Stability against breakup of charges (+3, −1, −1, −2) of masses (3, 1, 1, 1)

Four point charges move in continuous three-dimensional space, with H = Σ pᵢ²/2mᵢ + Σᵢ<ⱼ qᵢqⱼ/rᵢⱼ and ħ = 1. Particles 1 to 4 have charges +3, −1, −1, −2 and masses 3, 1, 1, 1. E is the bottom of the spectrum, at zero total momentum, with identical particles symmetric in space. Labels such as 12 name groups of particles. Is there a bound state, and by how much?

All bounds are rounded outwards (lower ones down, upper ones up). Percentages come from the printed numbers and, except the first trial function's, are rounded down.

By the HVZ theorem the continuum starts at the lowest breakup into two fragments. A trial energy proves binding only against lower bounds on those. A fragment with no attraction counts as 0, and a pair with attraction −g/r and ν = 1/mᵢ + 1/mⱼ has −g²/(2ν). Triples are bounded below by a verified local energy (Barta) or by their pairs. Upper bounds come from Gaussians or from their own breakups. Rounded outwards:
12, 13: g = 3, ν = 4/3, energy −3.375
14: g = 6, ν = 4/3, energy −13.5
123: [−5.4745, −5.4649], at least 61% below its pair 12
124, 134: [−14.0397, −14.0005], at least 3.7% below its pair 14

The breakups, up to symmetry, are:
fragments | their charges | energy
124 + 3 | 0, −1 | [−14.0397, −14.0005]
14 + 23 | +1, −2 | −13.5
123 + 4 | +1, −2 | [−5.4745, −5.4649]
12 + 34 | +2, −3 | −3.375
234 + 1 | −4, +3 | 0
The lowest is 124 + 3.

A first trial function is exp(−Σ aᵢⱼrᵢⱼ²), with a₁₂ = a₁₃ = 0.075, a₁₄ = 5.7 and the rest zero. Its kinetic energy is (3/2)Σaν ≈ (3/2)(2 × 0.075 × 4/3 + 5.7 × 4/3) ≈ 11.70. Each ⟨1/r⟩ is √(8/(πΩ)), where Ω is the pair's resistance in a network of conductances aᵢⱼ: Ω₁₂ = Ω₁₃ = 13.33, Ω₁₄ = 0.1754, Ω₂₃ = 26.67, Ω₂₄ = Ω₃₄ = 13.51. The potential energy is −6 × 0.4371 − 6 × 3.810 + 0.3090 + 4 × 0.4342 ≈ −23.44. The total, about −11.74, is 16% short of −14.0397.

Sums of such Gaussians, symmetrized and with every aᵢⱼ locally optimized as a random search adds terms, under a growing cap on their widths, give in ball arithmetic the upper bounds U. Margins are relative, and rounded down.
Gaussians | U | margin below −14.0397 | below −14.0005 (no proof) | seconds
1 | −11.82 | −15.9% | −15.6% | 0.05
3 | −13.78 | −1.85% | −1.58% | 0.2
8 | −13.96 | −0.568% | −0.290% | 0.4
20 | −14.0105 | −0.208% | 0.0714% | 1.2
60 | −14.0234 | −0.117% | 0.163% | 3.3
200 | −14.0246 | −0.108% | 0.172% | 12

The best U is 0.024 below the fragments' own upper bound, but two upper bounds prove nothing. Binding stays unproved until 124 + 3 can be shown to lie above −14.0246. A separate splitting of H into triples gives E ≥ −14.161, so the binding energy is at most 0.161.

In the last trial state (⟨1/r⟩ is rounded so as to raise the energy, and ⟨r⟩ is uncertified):
pairs | qᵢqⱼ | ⟨1/r⟩ | ⟨r⟩ | ⟨r⟩ of the pair alone
12, 13 | −3 | 0.70345 | 2.93 | 0.667
14 | −6 | 4.4542 | 0.338 | 0.333
23 | +1 | 0.30088 | 4.72 | –
24, 34 | +2 | 0.64908 | 2.96 | –